A strict-correlation bound on the ground state of six electrons hopping on 5 sites of a square lattice

A finite lattice model has six spin-½ electrons, at most two per site. The sites are A (1,0), B (0,1), C (1,1), D (0,2), E (1,2):

    A
  B C
  D E

The gate-screened pair energy 200(1/r − 1/√(r² + 36)) is rounded to w = 167, 109, 68, 58 at squared distances r² = 1, 2, 4, 5. A pair on one site has w = 250. With n_i counting the particles on site i, the Hamiltonian is Ĥ = T + W, where W is the total repulsion and T hops with amplitude −t = −15 along the bonds AC, BC, BD, CE, DE. E₀ is its lowest eigenvalue.

Bounds are rounded outwards (lower ones down, upper ones up). Gaps come from the printed numbers.

The pair energies are
    A   B   C   D   E
A 250 109 167  58  68
B     250 167 167 109
C         250 109 167
D             250 167
E                 250

Upper bounds. Without hopping, the best configuration (list of occupied sites) is AABDEE, with repulsion 1825, so E₀ ≤ 1825. A trial vector from diagonalizing 100 states of least |S_z| gives E₀ ≤ 1804.24, with ⟨n⟩ = A 1.99, B 1.04, C 0.04, D 1.04, E 1.90 (rounding makes them total 6.01). Gaps are relative to the 20.76 that hopping gains.

Lower bounds. For any potential u, Ĥ = (T + Σ u_i n_i) + (W − Σ u_i n_i). The first part describes free fermions, and is at least the sum of its lowest filled levels, which are rounded down here. The second is classical, and is at least its minimum over the 45 configurations.
1. Take u = 0. The filled levels sum to −2·32.04 − 2·9.94 + 2·0.00 = −83.96. The classical minimum is 1825, at AABDEE. So E₀ ≥ 1741.04 (gap 304%).
2. Take the mean field of the trial occupations, Σ_{j≠i} w_ij ⟨n_j⟩ + 125⟨n_i⟩, rounded and shifted: u = (0, 176, 384, 183, 109). The filled levels sum to −2·0.60 + 2·105.10 + 2·165.07 = 539.14. The classical minimum is 2163 − 1310 = 853, at ABCCDD. So E₀ ≥ 1392.14 (gap 1985%).
3. Maximize over u, which is Kohn–Sham theory with the strictly correlated functional, and round: u = (0, 118, 176, 110, 72). The filled levels sum to −2·1.31 + 2·64.14 + 2·102.34 = 330.34. The classical minimum is 1863 − 410 = 1453, at AABDDE (tied with AABDEE, AACDDE and ABCDDE). So E₀ ≥ 1783.34 (gap 101%).

Before u is rounded, mixtures of the free ground states and of the classical minima share one density, A 1.99, B 0.95, C 0.06, D 1.07, E 1.93 (uncertified). The determinant of the filled levels is itself a trial state, with energy at most 1828.6, which is worse than not hopping at all. The gap of 20.90 has two sources: the trial vector lies 12.55 above step 3's sum of levels and 8.35 above its classical minimum. Eight of the vector's likeliest configurations are
configuration | repulsion W | Σu | W − Σu above its minimum | probability
AABDEE | 1825 | 372 | 0 | 0.800
AABDDE | 1863 | 410 | 0 | 0.069
AABBEE | 1894 | 380 | 61 | 0.061
AADDEE | 1922 | 364 | 105 | 0.028
AABCDE | 1940 | 476 | 11 | 0.021
ABCDEE | 2049 | 548 | 48 | 0.0070
AABBDE | 1907 | 418 | 36 | 0.0063
AACDEE | 1999 | 430 | 116 | 0.0049

Changing the hopping, with u optimized anew and each gap relative to that hopping's gain:
t | E₀ ≥, with u = 0 | E₀ ≥, best u | E₀ ≤ | gap
3 | 1808.2 | 1818.36 | 1824.04 | 592%
10 | 1769.0 | 1799.16 | 1815.05 | 160%
15 | 1741.0 | 1783.34 | 1804.24 | 101%
30 | 1657.1 | 1729.84 | 1759.24 | 45%
100 | 1265.4 | 1417.88 | 1458.08 | 11%
300 | 146.2 | 355.17 | 409.90 | 3.9%